Extended Bose–Hubbard model on the Kekulé honeycomb lattice at filling 1/3

Each site of the infinite Kekulé honeycomb lattice (disjoint hexagons, joined by link bonds) holds any number of bosons, n = b†b. A site has 2 hexagon bonds and 1 link bond.
H = −Σ_hexagon K_ij − 0.1 Σ_link K_ij + 5 Σ_hexagon n_i n_j + ½ Σ_link n_i n_j + Σ u_i, with K_ij = b_i†b_j + h.c. and u = 8n(n − 1).
Bound e, the lowest energy per site at mean density ⟨n⟩ = 1/3.

Bounds and percentage ranges are rounded outwards (lower ends down, upper ends up). Gaps and other percentages come from the printed numbers.

Anderson's bound writes H as a sum of overlapping cluster Hamiltonians h, each at least its lowest level. A chemical potential handles the density: replacing u by v = u + 2.1n shifts e by 0.7. Each h conserves N = Σ n, so small N can be diagonalized (levels at or near the minimum are rounded down, to certified floors). For the tail of large N, h is bounded by a sum of one-site floors, since ±K_ij ≤ n_i + n_j, and n_i n_j ≥ 0.
A hexagon bond has h = −K₁₂ + 5n₁n₂ + (10/21)(v₁ + v₂). On |1, 1⟩, |2, 0⟩ (symmetrized) it is [7, −2; −2, 202/21]. For N = 0…2 the lowest levels are 0, −0.0001, 5.919. For whole n the floor is (80/21)n² − (80/21)n ≥ 0 on each end, so h ≥ 0 for all N.
A link bond has 0.1 times the h of a hexagon bond.
So e ≥ −0.7 − 0.0001 + 1/2 × (−0.0001) ≥ −0.701.

For the star of bonds around a site, let h be 0.45u + 0.24n at the centre, plus the mean of 0.32u − 0.35n − K + 5n n_centre over its 2 hexagon neighbours, plus 0.23u − 0.08n − 0.05K + 0.25n n_centre for its link neighbour. For N = 0…4 the lowest levels are 0, −0.7059, −0.7058, −0.596, 1.609. For whole n the floor is 3.6n² − 4.41n ≥ 2n − 2.81 on the centre, 1.28n² − 1.955n ≥ 2n − 2.79 on each of 2 tips and 1.84n² − 1.97n ≥ 2n − 2.13 on one tip, so h ≥ 2N − 10.52, which is at least −0.52 from N = 5 on. The stars add up to H with u replaced by u − 0.19n, so e ≥ 19/300 − 0.7059 ≥ −0.643.

Trial states bound e from above. The best Gutzwiller product of one-site states that was found has probabilities P(0), P(1), … ≈ 0.972, 0.028, <0.001, … with |⟨b⟩| = 0.17 on 3 of 6 sites, and 0.362, 0.638, <0.001, … with |⟨b⟩| = 0.51 on 3 of 6 sites. From its unrounded amplitudes, on-site energy 0.0054, neighbours' interaction 0.093 and hopping −0.1769 give e ≤ −0.078. Products of clusters of 2 sites, holding 1/2 of the hexagon bonds, give −0.188. Those of 4 sites, holding 2/3 of the hexagon bonds and 1/6 of the link bonds, give −0.348.

In the table, a cluster's bonds first have equal weights within a class, each with its share of its ends. Then each u, n, K_ij and n_i n_j gets its own weight. The chemical potential is optimized for every entry. Sectors up to the listed N are certified one by one, on symmetric states, which hold the lowest level by Perron–Frobenius. A double star is a bond and every bond that touches it. A ball of radius 2 has the sites within two steps of one, and their bonds. An asterisk means that the tail's floor is reached, so a higher N could do better. Gaps from the reweighted bounds to −0.348 are relative to T = 0.404, the size of the hopping energy in the cluster product.
clusters | sites | N ≤ | states in the largest sector | e ≥ (equal) | e ≥ (reweighted) | gap | seconds
bonds | 2, 2 | 24 | 13 | −0.701 | −0.701 | 87% | 0.2
stars | 4 | 5 | 34 | −0.685 | −0.643 | 73% | 0.2
double stars | 6, 6 | 10 | 1512 | −0.620 | −0.525 | 44% | 3
hexagons | 6, 6 | 7 | 132 | −0.571 | −0.543 | 48% | 0.3
balls of radius 2 | 10 | 13 | 157256 | −0.603 | −0.501* | 38% | 290

For the balls of radius 2, leaving the weights of n, of u or of the bonds unoptimized gives −0.513, −0.555 or −0.566. With all weights free, also making equivalent sites agree on every P(n) up to n = 4 adds nothing visible. Thus −0.501 ≤ e ≤ −0.348, and the Gutzwiller bound is too high by 66% to 105% of T.

With the hopping scaled by s, using reweighted double stars:
s | e ≥ | Gutzwiller e ≤ | its largest |⟨b⟩|
1/4 | −0.115 | −0.004 | 0.47
1/2 | −0.246 | −0.017 | 0.48
3/4 | −0.383 | −0.041 | 0.49
5/4 | −0.672 | −0.132 | 0.53
3/2 | −0.821 | −0.213 | 0.56
2 | −1.126 (limited by the tail) | −0.489 | 0.53
As e is concave in s, the true hopping energy at s = 1 is at least (−1.126 + 0.348)/1 = −0.778 and at most (−0.348 + 0.115)/0.75 < −0.310.